Casimir bounds for Fe₇ as a sulfide-bridged vertex-sharing double cubane

All 7 sites are Fe²⁺ (s = 2). H = Σ J Sᵢ·Sⱼ over 12 bonds (model values, cm⁻¹):
J = 150 on 1–4, 2–4, 3–4, 4–5, 4–6, 4–7
J = 50 on 1–2, 1–3, 2–3, 5–6, 5–7, 6–7
Bound E₀, the lowest of its 78,125 energies, by splitting H into solvable pieces.

Bounds are rounded outwards (lower ones down, upper ones up). Gaps, the slack and its shares come from the printed numbers.

If H is a sum of pieces, E₀ is at least the sum of their lowest eigenvalues. S(A) sums the spins on the sites A, so S(A)² = Σ s(s+1) + 2Σ Sᵢ·Sⱼ. Two such spins of sizes a and b, coupled to c (written a ⊗ b → c), have S(A)·S(B) = [c(c+1) − a(a+1) − b(b+1)]/2. Images are under the 72 symmetries generated by (2 3), (6 7), (5 6), (1 2) and (1 5)(2 6)(3 7).

Minimizing each bond, E₀ ≥ −6×50×2×(2 + 1) − 6×150×2×(2 + 1) = −7200. That would need S₄·S(1,2,3,5,6,7) = −6×6 = −36, below its minimum −26.

A star is a site with some of its neighbours. A linear program shares the couplings among stars:
  125 S₄·S(1,2,3,5,6,7) ≥ −125×2×(12 + 1) = −3250
  25 S₁·S(2,3,4) ≥ −25×2×(6 + 1) = −350; likewise S₂·S(1,3,4), S₃·S(1,2,4), S₅·S(4,6,7), S₆·S(4,5,7) and S₇·S(4,5,6)
Pairs in several pieces get their full J: 2×25 = 50 on 1–2; 125 + 25 = 150 on 1–4 (and pairs equivalent by symmetry). So E₀ ≥ −3250 − 6×350 = −5350. No weights do better: ⟨Sᵢ·Sⱼ⟩ = −29/6 on 1–2, 1–3, 2–3, 5–6, 5–7, 6–7; −13/3 on 1–4, 2–4, 3–4, 4–5, 4–6, 4–7 obeys all such inequalities at this energy. But it makes S(1,2,3,4)² = 24 + 2×(−3×29/6 − 3×13/3) = −31, below its minimum 0.

Adding triangles and tetrahedra:
  100 S₄·S(1,2,3,5,6,7) ≥ −100×2×(12 + 1) = −2600
  25 S(1,2,3,4)² ≥ 0; likewise S(4,5,6,7)²
Pairs in several pieces get their full J: 100 + 50 = 150 on 1–4 (and pairs equivalent by symmetry). Subtract the squares' s(s+1) terms, 200×6 = 1200. So E₀ ≥ −2600 − 1200 = −3800. Bicliques such as S(1,2)·S(3,4) gain nothing.

S(A)², S(B)² and S(A)·S(B) commute, so mixed pieces are solvable too, bonded or not:
  150 S₄·S(1,2,3,5,6,7) + 13.5 S(1,2,3,5,6,7)² is least at 2 ⊗ 11 → 9: 150×(−24) + 13.5×132 = −1818
  −27 S(1,2,3)·S(5,6,7) + 11.5 S(1,2,3)² + 11.5 S(5,6,7)² is least at 6 ⊗ 6 → 12: −27×36 + 11.5×42 + 11.5×42 = −6
Pairs in several pieces get their full J: 27 + 23 = 50 on 1–2; 27 − 27 = 0 on 1–5. Subtract the squares' s(s+1) terms, 150×6 = 900. So E₀ ≥ −1818 − 6 − 900 = −2724.

Any state's mean energy bounds E₀ from above. A collinear state with 4 down frustrates 1–2, 1–3, 2–3, 5–6, 5–7, 6–7 and gives −6×600 + 6×200 = −2400. In a coupled state Sᵢ acts as gᵢS(A) (projection theorem), with g = 1 at first. Joining A to B adds the energy K times the product S(A)·S(B), where K = Σ J gᵢgⱼ over the bonds between them:
  Align S(1,2,3,5,6,7) to 12: g = 1/6, inner bonds 6×50×4 = 1200.
  S(1,2,3,5,6,7) with S₄, 12 ⊗ 2 → 10: product (110 − 156 − 6)/2 = −26, K = 6×150×(1/6) = 150, energy −3900.
So E₀ ≤ 1200 − 3900 = −2700, with S = 10.

method | certified E₀ | relative gap to −2700.0
12 bonds | ≥ −7200.0 | 167%
+ 81 stars | ≥ −5350.0 | 98.1%
+ 10 triangles and tetrahedra | ≥ −3800.0 | 41%
+ 6 bicliques | ≥ −3800.0 | 41%
2 pieces as above | ≥ −2724.0 | 0.89%
best mixed pieces found (<0.1 s) | ≥ −2723.1 | 0.86%
SDP, ⟨O†O⟩ ≥ 0 for O linear in the spins (3 moments, <0.1 s) | ≥ −3600.1 | 33%
SDP, O quadratic (19 moments, <0.1 s) | ≥ −2722.1 | 0.82%
collinear | ≤ −2400.0 | 11%
coupled | ≤ −2700.0 | 0
diagonalization (blocks ≤ 1260, 2 s) | −2700.01 to −2699.99 | <0.001%

Uncertified ⟨Sᵢ·Sⱼ⟩, averaged over images, in one of the degenerate ground states (coupled state in brackets): 4.00 (4.00) on 1–2, −4.33 (−4.33) on 1–4. The last split's slack, −2700 + 2724 = 24, divides among its pieces by how far their means in that state (from unrounded correlations) exceed their minima:
piece | mean | minimum | share with images
150 S₄·S(1,2,3,5,6,7) + 13.5 S(1,2,3,5,6,7)² | −1794 | −1818 | 100%
−27 S(1,2,3)·S(5,6,7) + 11.5 S(1,2,3)² + 11.5 S(5,6,7)² | −6 | −6 | 0%